A wire network of four cells at flux 3/8 per square

1 1 1 ·
1 1 1 ·
2 1 3 4
1 1 3 4

Equal digits mark the unit squares of one cell, and thin wires follow the cells' outlines. With f = 3/8 flux quanta per square, bound the lowest eigenvalue λ of (−i d/ds − a)², where a is the vector potential along a wire and junctions are Kirchhoff. In a superconductor, λ sets the Little–Parks shift of Tc.

Bounds are rounded outwards (lower ones down, upper ones up). Percentages come from the printed bounds.

From the picture's lower left corner, the junctions are at A(0, 2), B(3, 2), C(0, 1), D(2, 0), E(3, 0). A ring of length P whose flux is δ from an integer costs at least (2πδ/P)². Share out each wire's kinetic energy among rings:

cells enclosed | wires | P | flux | level | share | share×level ≥
1 | AB AC′ BD CD | 16 | 27/8 | 9π²/4096 | 1/4 | 0.0054
2 | AC AC′ | 4 | 3/8 | 9π²/256 | 1/4 | 0.0867
4 | BE BE′ | 6 | 3/4 | π²/144 | 1/4 | 0.0171
3, 4 | BD BE′ DE | 8 | 3/2 | π²/64 | 1/4 | 0.0385
1, 2, 3 | AB AC BE CD DE | 14 | 9/2 | π²/196 | 3/4 | 0.0377

No wire's shares may exceed 1 in all, and each wire collects share×level from every ring through it. The phase θ is for later.

wire | cells beside it | ℓ | θ = 2πf∫x dy | share used | cost per probability
AB | 1 | 7 | −9π/2 | 1 | 0.0054 + 0.0377 = 0.0431
AC | 2 | 1 | 0 | 1 | 0.0867 + 0.0377 = 0.1244
AC′ | 1, 2 | 3 | −3π/4 | 1/2 | 0.0054 + 0.0867 = 0.0921
BD | 1, 3 | 3 | −3π | 1/2 | 0.0054 + 0.0385 = 0.0439
BE | 3, 4 | 2 | −9π/2 | 1 | 0.0171 + 0.0377 = 0.0548
BE′ | 4 | 4 | −6π | 1/2 | 0.0171 + 0.0385 = 0.0556
CD | 1 | 3 | 0 | 1 | 0.0054 + 0.0377 = 0.0431
DE | 3 | 1 | 0 | 1 | 0.0385 + 0.0377 = 0.0762

The cheapest wire bounds the whole, so λ ≥ 0.0431, set by AB and CD. From above, London's trial state has constant modulus. If its phase winds (3, 0, 1, 1) times around the cells, its loop currents 2πj obey Kirchhoff's equations, with lengths as resistances and winding − flux as the source:

16j₁ − 3j₂ − 3j₃ = 3 − 27/8
−3j₁ + 4j₂ = −3/8
−3j₁ + 6j₃ − 2j₄ = 1 − 3/4
−2j₃ + 6j₄ = 1 − 3/4

Thus j ≈ (−0.03886, −0.12290, 0.04064, 0.05521), and Σj×(right side) ≈ 0.08462. Times 4π², over the total length 24, this gives λ ≤ 0.1392. The windings (4, 0, 1, 1) give the next-lowest value, 0.1478.

Solving on each wire gives an exact count. The levels below k² number Σ⌊kℓ/π⌋ plus the negative pivots of the Hermitian matrix with diagonal Σ cot kℓ and off-diagonals −Σexp(iθ)/sin kℓ.

Here every kℓ is below π, so only the pivots count.

k | pivots, A to E | count
0.3038 | 3.34, 1.55, 2.16, 3.01, 0.0064 | 0
0.3039 | 3.34, 1.55, 2.16, 3.00, −0.0026 | 1

The count gives 0.092294 ≤ λ ≤ 0.092356. The rings reach 47% of that upper bound, and London's exceeds it by 51%.

The three methods at this and other fields:

flux f | rings' bound, best shares | λ | London's bound | windings
1/20 | 0.0186 | 0.0340 to 0.0341 | 0.0354 | (1, 0, 0, 0)
1/10 | 0.0154 | 0.0312 to 0.0313 | 0.0392 | (1, 0, 0, 0)
1/5 | 0.0266 | 0.0666 to 0.0667 | 0.129 | (2, 0, 0, 1)
3/10 | 0.0275 | 0.0883 to 0.0884 | 0.153 | (3, 0, 1, 0)
3/8 | 0.0432 | 0.092294 to 0.092356 | 0.140 | (3, 0, 1, 1)
2/5 | 0.0246 | 0.0671 to 0.0672 | 0.108 | (4, 0, 1, 1)
1/2 | 0.0115 | 0.0218 to 0.0219 | 0.105 | (4, 1, 1, 1)